Using the spin of an open shell in a 2-RDM bound: 9 electrons in 7 orbitals of BeCl at 2.05 Å

BeCl, with its nuclei 2.05 Å apart along z. We keep 9 electrons in 7 localized ROHF/cc-pVDZ orbitals of the doublet, and freeze the other 12. Filled in the mean field: 1 = sp(Cl), 2 = px(Cl), 3 = py(Cl), 4 = σ(Be–Cl). Half filled: 5 = sp(Be). Empty: 6 = py(Be), 7 = σ*(Be–Cl).

H = Σ h_pq E_pq + ½ Σ (pq|rs)(E_pq E_rs − δ_qr E_ps), where E_pq = a_p†a_q + b_p†b_q, and a and b annihilate up and down electrons. Our bounds are for this finite model, defined by these rounded integrals, with h_pq = h_qp, (pq|rs) = (qp|rs) = (rs|pq) and all others zero. Repulsion integrals under 8 were replaced by their mean field. All energies are in millihartree.
h11 = −4214, h22 = −3767, h33 = −3767, h44 = −4091, h55 = −1969, h66 = −2143, h77 = −2672, h14 = −353, h15 = −64, h17 = 82, h36 = 296, h45 = 252, h47 = 490, h57 = −332
(11|11) = 631, (11|22) = 490, (11|33) = 490, (11|44) = 402, (11|55) = 174, (11|66) = 213, (11|77) = 310, (22|22) = 502, (22|33) = 448, (22|44) = 455, (22|55) = 194, (22|66) = 233, (22|77) = 332, (33|33) = 502, (33|44) = 455, (33|55) = 194, (33|66) = 241, (33|77) = 332, (44|44) = 605, (44|55) = 249, (44|66) = 300, (44|77) = 423, (55|55) = 406, (55|66) = 339, (55|77) = 294, (66|66) = 361, (66|77) = 317, (77|77) = 371
(12|12) = 81, (13|13) = 81, (14|14) = 16, (16|16) = 9, (17|17) = 23, (23|23) = 27, (24|24) = 53, (27|27) = 14, (34|34) = 53, (36|36) = 21, (37|37) = 14, (45|45) = 11, (46|46) = 11, (47|47) = 76, (56|56) = 56, (57|57) = 31, (67|67) = 27
(11|15) = 32, (11|17) = 35, (11|36) = −70, (11|45) = −37, (11|47) = −90, (11|57) = 45, (22|14) = 33, (22|15) = 12, (22|17) = −10, (22|36) = −48, (22|45) = −37, (22|47) = −80, (22|57) = 43, (33|14) = 33, (33|15) = 12, (33|17) = −10, (33|36) = −58, (33|45) = −37, (33|47) = −80, (33|57) = 43, (44|14) = 33, (44|17) = −45, (44|36) = −25, (44|45) = −46, (44|47) = −68, (44|57) = 50, (55|15) = −15, (55|17) = −23, (55|36) = 24, (55|45) = 17, (55|47) = 33, (55|57) = −45, (66|15) = −12, (66|17) = −28, (66|36) = 24, (66|45) = 12, (66|47) = 38, (77|14) = 9, (77|17) = −32, (77|45) = −12, (77|57) = 19
(12|24) = 38, (12|27) = −9, (13|16) = −24, (13|34) = 38, (13|37) = −9, (13|67) = 8, (14|17) = −12, (14|36) = −8, (14|47) = −20, (15|17) = 9, (16|34) = −13, (16|56) = −8, (16|67) = −8, (24|27) = −13, (34|37) = −13, (34|56) = 12, (34|67) = 20, (36|45) = 10, (36|47) = 29, (37|46) = 8, (45|47) = 23, (45|57) = −8, (46|56) = 17, (46|67) = 14, (47|57) = −11, (56|67) = 20

How cheaply can we narrow the window on the energy E of the lowest doublet, and how much comes from its spin alone? The variational 2-RDM (two-electron reduced density matrix) lower bound, or bootstrap, is a semidefinite program. Its unknowns are the one- and two-body moments (expectation values), and it minimizes ⟨H⟩ under conditions that the true state meets. The moments that it finds, the minimizer, need not be those of any state. They can be taken real, and averaged over spin rotations and the changes of orbitals' signs that leave H unchanged. For an open shell, averaging over rotations makes the program smaller but the bound weaker. We start with the sum rules ⟨N⟩ = 9, ⟨E_pq N⟩ = 9⟨E_pq⟩ and ⟨S²⟩ = ¾, and with ⟨O†O⟩ ≥ 0 for every O that removes two electrons (the P condition), adds two (Q) or moves one (G). Our plan from the start is to take the state with Sz = S in place of the average over rotations. In the first step we compare that with some cheap conditions, and then we set a target for the gap. At each later step we try further conditions, going on to larger ones, up to a limit, if none gains much. We shortlist them by their results, and from that list keep the cheapest that meets the target, or else the cheapest that gains at least nine tenths as much as the best.

For orbital 1, say, α1 = a1†a1, β1 = b1†b1, α1′ = 1 − α1, n1 = E11, m1 = 2 − n1, q1 = n1 − 1, S1 is its spin, and z1, s1 and d1 project on zero, single and double occupation. A configuration lists the number of electrons in each orbital. The upper bound comes from a truncated configuration-interaction (CI) trial state, here multireference CISD (up to two electrons moved from 2222100 or 2220102), at −19468.324. Its main configurations, with their weights rounded down, are 2222100 98.7%, 2220102 0.32%, 2211111 0.24%, 2221020 0.13%, 2221101 0.08%, 2212110 0.06%. We build several such states with the help of full CI, which is affordable here, and pick one with a small error. Full CI also guides the search, by showing how much is left to gain. Numbers are computed in floating point unless they are called proved. Proved bounds are rounded outwards. Unproved energies and gains can be off by 1 in their last digit, as we round them so that they add up. Working uses the printed numbers, an expectation value given without working uses the unrounded moments, and a 0 may be a small number rounded.

Step 1. P, Q and G give −19470.310, which leaves a gap of 1.986. We show a few of the moments, rounded, in units of 10⁻⁴. We mostly pick ones that differ a lot from the trial state's, or that a test below depends on.
moment | meaning | trial state | minimizer
d6 | py(Be) doubly occupied | 24 | 60
n6 | electrons in py(Be) | 84 | 141
n6n7 | electrons in py(Be) times electrons in σ*(Be–Cl) | 27 | 133
S3·S5 | spin correlation of py(Cl) and sp(Be) | −3 | 5
S3·S6 | spin correlation of py(Cl) and py(Be) | −25 | −23
S5·S6 | spin correlation of sp(Be) and py(Be) | 2 | 7
E74² | a pair from σ(Be–Cl) to σ*(Be–Cl) | −1134 | −1258
Against the trial state, the minimizer changes the terms of H that move no electrons by +3.66. Among the others, it saves most on moving a pair from σ(Be–Cl) to σ*(Be–Cl) (−0.94), then two electrons from σ(Be–Cl) and sp(Be) to py(Be) (−0.93), then an electron from σ(Be–Cl) to σ*(Be–Cl) (−0.57).

In this step we search separately for inequalities that involve the total spin, and reserve up to two numbered tests for them, even if other kinds of test promise more. To find the other numbered tests, we scan thousands of simple inequalities and equations at the minimizer, and pick a few that it breaks, favouring short ones with a large estimated gain.

(1) Let T = S3 + S6, the spin of py(Cl) and py(Be), and R = S − T. They must couple to spin ½, so T·S = ½(S² + T² − R²) is 0 if T² = 0, and otherwise has these ranges: T² = ¾, −¼ to ¾; T² = 2, −½ to 1. So T² − T·S ≥ 0.
⟨T·R⟩ = ⟨S1·S3 + S2·S3 + S3·S4 + S3·S5 + S3·S7 + S1·S6 + S2·S6 + S4·S6 + S5·S6 + S6·S7⟩ = 0 + 0 + (−9) + 5 + 7 + 0 + 0 + 7 + 7 + (−5) = 12
With T·S = T² + T·R, ⟨T² − T·S⟩ = ⟨−T·R⟩ = −12, which is impossible. The trial state gives 5.1. Mixing in 12/17.1 ≈ 70% of the trial state would repair it, so alone it can close at most that much of the gap.

(2) The spin of py(Be) can't pair fully with py(Cl) and σ*(Be–Cl) at once. They have spin j ≤ 1, and its product with a spin ½ is at least −(j + 1)/2. So S6·(S3 + S7) ≥ −s6.
⟨s6 + S3·S6 + S6·S7⟩ = 21 + (−23) + (−5) = −7, which is impossible. The trial state gives 4.4. So alone it can close at most 7/11.4 ≈ 61% of the gap.

(3) An odd number of electrons in py(Cl) leaves a net spin. With Y = m3 − 1 and T = S3 + 2 S6, Y + 2Tz is odd, so its square is at least 1, and averaging over rotations gives 3Y² + 4T² ≥ 3.
⟨Y²⟩ = ⟨1 − m3 + 2 z3⟩ = 10000 − 88 + 2(10) = 9932
⟨T²⟩ = ⟨¾ s3 + 3 s6 + 4 S3·S6⟩ = ¾(67) + 3(21) + 4(−23) = 21.25
⟨3Y² + 4T² − 3⟩ = 3(9932) + 4(21.25) − 30000 = −119, which is impossible. The trial state gives 44.

Erdahl's T1 condition is ⟨O†O + OO†⟩ ≥ 0 for any sum O of products of three annihilators. The three-body terms cancel. T2 is like T1, but for products of a creator followed by two annihilators. T2′ extends T2 by letting each of its two squares add its own single annihilators, on any of the same orbitals, to O. Braces limit O to some orbitals. Three sets in braces give the orbitals for each of O's three factors. Doublet or quartet limits O to that spin. We can ask that a few orbitals have a positive reduced density matrix, with only the electron numbers and spins that the other orbitals can complete. Its higher moments are new unknowns, shared with any other condition on those orbitals.
A condition's cost is its number of Lagrange multipliers: one for an equation or inequality, and r(r + 1)/2 for each spin block with r rows, which makes 3724 for P, Q and G. Its least eigenvalue is that of its matrix at the current minimizer, in the moments' units, with a row for each distinct product of operators. Its gain is the rise in the bound when we add it and solve again. A density matrix has a row for each allowed state. Higher moments are chosen to make the least eigenvalue as large as possible, even where kept conditions share them.
Instead of averaging over rotations, we can take the member |ψ⟩ of the multiplet with Sz = S. Its up and down moments are then separate unknowns, the sum rules say that N↑ − 5, N↓ − 4 and S₊ = Σ a_p†b_p annihilate it, and each block has one change in Sz instead of one spin.
To search for good orbitals for a type of condition, we estimate the gains of many choices, solve with up to three of the most promising, and list the best. Other candidates may just take the orbitals of a numbered test. In all we solve with 17 conditions, and list 11.
condition | cost | least eigenvalue | gain
(1) alone | 1 | – | 0.045
(2) alone | 1 | – | 0.015
density matrix of {3,6} | 15 | −1.2 | 0.027
(1) for every choice of orbitals | 21 | – | 0.045
(3) for every choice of orbitals | 42 | – | 0.025
density matrix of {3,6,7} | 104 | −0.38 | 0.073
quartet T2 on {4,5,6,7} | 300 | −21 | 0.357
T2′ on {4,5,7} | 606 | −34 | 0.316
quartet T2 on {4,5,6,7}†{3,5,6,7}{4,5,6,7} | 820 | −23 | 0.600
T1 on {5,6}{1,4,5,7}{3,4,6,7} | 1126 | −29 | 0.652
P, Q and G for Sz = S | 10675 | – | 1.347
Taking Sz = S gains most in this table, but we put a low cap on the others' cost. Adding all of T1 instead would gain 1.065 at a cost of 6958. As planned, we take Sz = S from now on, and the gap falls to 0.639. We set a target of 0.2.

Step 2. The unit is now 10⁻⁵.
moment | meaning | trial state | minimizer
z2 | px(Cl) empty | 11 | 18
n6n7 | electrons in py(Be) times electrons in σ*(Be–Cl) | 270 | 662
q5n6 | excess electrons in sp(Be) times electrons in py(Be) | −318 | −512
α5 − β5 | spin density of sp(Be) | 99544 | 99363
α6 − β6 | spin density of py(Be) | 40 | 174

(4) X = α2′ + β5 − β2′ takes integer values, so X(X − 1) ≥ 0.
⟨½X(X − 1)⟩ = ⟨β2′ − α2′β2′ + α2′β5 − β2′β5⟩ = 23 − 18 + 1 − 16 = −10, which is impossible. The trial state gives 0.

(5) This tests the amplitude for moving two electrons from sp(Be) to py(Cl) and py(Be) with the T1 operators u = a5b5a6, v = a3a6b6 and w = a4b5a6, writing (u,v) for ⟨u†v + vu†⟩.
(u,u) = ⟨α5β5α6 + α5′β5′α6′⟩ = ⟨1 − α5 − β5 − α6 + α5β5 + α5α6 + β5α6⟩ = 100000 − 99651 − 288 − 621 + 206 + 311 + 41 = −2, which is already impossible
(v,v) = ⟨α3α6β6 + α3′α6′β6′⟩ = ⟨α3′ − α3′α6 − α3′β6 + α6β6⟩ = 337 − 328 − 86 + 340 = 263
(w,w) = ⟨α4β5α6 + α4′β5′α6′⟩ = ⟨α4′ − α4′β5 − α4′α6 + β5α6⟩ = 557 − 59 − 133 + 41 = 406
(u,v) = ⟨−a3†b6†b5a5⟩ = 71
(u,w) = ⟨−a5†a4 + a5†a4β5 + a5†a4α6⟩ = −88 + 49 + (−32) = −71
(v,w) = ⟨−a3†b6†b5a4⟩ = 20
For O = 7u − 2v + w, (O,O) = 49(−2) + 4(263) + 406 − 28(71) + 14(−71) − 4(20) = −1702, which is impossible. The trial state gives 645. So alone it can close at most 1702/2347 ≈ 73% of the gap.

(6) In a doublet, the spins of sp(Be) and py(Be) are correlated equally along every axis, since S5·S6 − 3 S5z S6z has spin 2, which can't couple ½ to ½.
⟨S5·S6 − 3 S5z S6z⟩ = ⟨−½ α5α6 + ½ β5α6 + ½ α5β6 − a5†b6†b5a6 − ½ β5β6⟩ = −½(311) + ½(41) + ½(164) − (−29) − ½(39) = −43.5, which is impossible.

Spin-resolved P, Q and G count only the part of O|ψ⟩ whose spin equals its Sz = M ≥ 0. With O′ = [S₊, O] and O″ = [S₊, O′], its squared norm is ⟨O†O⟩ − ⟨O′†O′⟩/(2M + 2) + ⟨O″†O″⟩/(2(2M + 2)(2M + 3)). The quadrupole sum rules say that all two-body operators of spin 2 have zero expectation in a doublet.
We solve with 22 conditions, and list 12. From a long list like this one we also drop some at random, but never the best of all.
condition | cost | least eigenvalue | gain
(4) alone | 1 | – | 0.005
(5) alone | 1 | – | 0.016
(5) with any coefficients | 6 | −32 | 0.017
(4) for every choice of orbitals | 42 | – | 0.005
quadrupole sum rules | 231 | – | 0.083
T1 on {3,4,5,6} | 620 | −41 | 0.054
density matrices of {1,2,5}, {2,4,5}, {4,5,6} and {4,5,7} | 872 | – | 0.086
spin-resolved P | 1456 | −4.7 | 0.003
spin-resolved Q | 1456 | −19 | 0.014
T2 on {4,7}†{3,6}{4,5,7} | 1488 | −65 | 0.106
T1 on {3,6,7}{4,5,6}{3,5,6,7} | 2002 | −92 | 0.221
spin-resolved G | 6076 | −34 | 0.084
We keep T1 on {3,6,7}{4,5,6}{3,5,6,7}, and the gap falls to 0.418.

Step 3.
moment | meaning | trial state | minimizer
n6 | electrons in py(Be) | 839 | 1005
n6n7 | electrons in py(Be) times electrons in σ*(Be–Cl) | 270 | 506
α5 − β5 | spin density of sp(Be) | 99544 | 99443
α6 − β6 | spin density of py(Be) | 40 | 135
E63 | an electron from py(Cl) to py(Be) | 3248 | 3358

(7) In a doublet, the spins of py(Cl) and σ(Be–Cl) are correlated equally along every axis, since S3·S4 − 3 S3z S4z has spin 2, which can't couple ½ to ½.
⟨S3·S4 − 3 S3z S4z⟩ = ⟨−½ α3′α4′ + ½ β3′α4′ + ½ α3′β4′ − a3†b4†b3a4 − ½ β3′β4′⟩ = −½(52) + ½(89) + ½(128) − 64 − ½(97) = −30, which is impossible.

We solve with 19 conditions, and list 12.
condition | cost | least eigenvalue | gain
quadrupole sum rules | 231 | – | 0.036
density matrices of {2,3,5}, {2,4,5}, {2,5,6} and {2,5,7} | 872 | – | 0.017
spin-resolved P | 1456 | −2.0 | 0.001
spin-resolved Q | 1456 | −10 | 0.011
T2 on {3,4,6}†{3,4}{5,6} | 1488 | −19 | 0.008
T2′ on {2,5,7} | 1896 | −15 | 0.012
T1 on {1,3,4,5,6} | 2660 | −38 | 0.024
T2 on {3,4,6,7}†{6,7}{3,4,6,7} | 5112 | −12 | 0.003
spin-resolved G | 6076 | −19 | 0.034
T1 on {1,3,4,5,6,7} | 8610 | −52 | 0.138
T2′ on {3,4,5,6} | 9912 | −30 | 0.017
T2′ on {1,3,4,6,7}†{4,6,7}{3,4,6,7} | 14270 | −21 | 0.039
We keep T1 on {1,3,4,5,6,7}, and the gap falls to 0.280.

Step 4. The unit is now 10⁻⁶.
moment | meaning | trial state | minimizer
n6 | electrons in py(Be) | 8394 | 9523
α5 − β5 | spin density of sp(Be) | 995441 | 994844
α6 − β6 | spin density of py(Be) | 402 | 812
S2·S4 | spin correlation of px(Cl) and σ(Be–Cl) | 0 | 44
E63 | an electron from py(Cl) to py(Be) | 32481 | 32860
Against the trial state, the minimizer changes the terms of H that move no electrons by +0.938. Among the others, it saves most on moving an electron from py(Cl) to py(Be) (−0.218), then an electron from σ(Be–Cl) to σ*(Be–Cl) (−0.166), then an electron from sp(Cl) to σ(Be–Cl) (−0.145).

(8) The spin of σ(Be–Cl) can couple to px(Cl) only while that holds one electron, and S2·S4 is −¾ in a singlet and ¼ in a triplet. So S2·S4 ≤ ¼ s2.
⟨¼ s2 − S2·S4⟩ = ¼(27) − 44 ≈ −37, which is impossible. The trial state gives 0.

We solve with 14 conditions, and list 12.
condition | cost | least eigenvalue | gain
(8) alone | 1 | – | 0.005
(8) for every choice of orbitals | 42 | – | 0.005
density matrix of {2,4,7} | 218 | – | 0.008
quadrupole sum rules | 231 | – | 0.010
density matrices of {2,3,4}, {2,4,5}, {2,4,6} and {2,4,7} | 872 | – | 0.009
T2 on {2,4,7} | 1422 | −64 | 0.006
spin-resolved P | 1456 | −3.0 | 0.000
spin-resolved Q | 1456 | −25 | 0.004
spin-resolved G | 6076 | −29 | 0.008
all of T1 | 23016 | −114 | 0.029
T2′ on {1,3,4,6,7} | 36960 | −129 | 0.032
T2 on {1,3,4,5,6,7}†{3,5,6,7}{1,3,4,5,7} | 80310 | −226 | 0.092
We keep T2 on {1,3,4,5,6,7}†{3,5,6,7}{1,3,4,5,7}, and the gap falls to 0.188.

That meets the target. All three spin-resolved conditions and the quadrupole sum rules, in place of our additions, would leave 0.482. Leaving out each addition in turn would lose 0.000, 0.005 and 0.092. So T1 on {1,3,4,5,6,7}, the costliest that the target can spare, could now be dropped, which would save 8610 and leave a gap of 0.193. For comparison, P, Q and G for Sz = S would leave 0.251 with all of T1 at a cost of 23016, or 0.135 with all of T2′ at a cost of 276276.

For the conditions that we kept, the Lagrange multipliers write H as a constant plus terms with nonnegative expectation values (a sum-of-squares certificate, too long to print). Rounding them and the trial state, checking in exact arithmetic and rounding the result outwards proves −19468.513 ≤ E ≤ −19468.324.
Evaluating the certificate in the trial state shows where the remaining gap is, rounded so as to add up: 0.006 in P, 0.042 in Q, 0.051 in G, 0.013 in T1 on {1,3,4,5,6,7} and 0.076 in T2 on {1,3,4,5,6,7}†{3,5,6,7}{1,3,4,5,7}. The other condition has under 0.001. Full CI gives −19468.455, so 0.131 of the gap is the trial state's own error.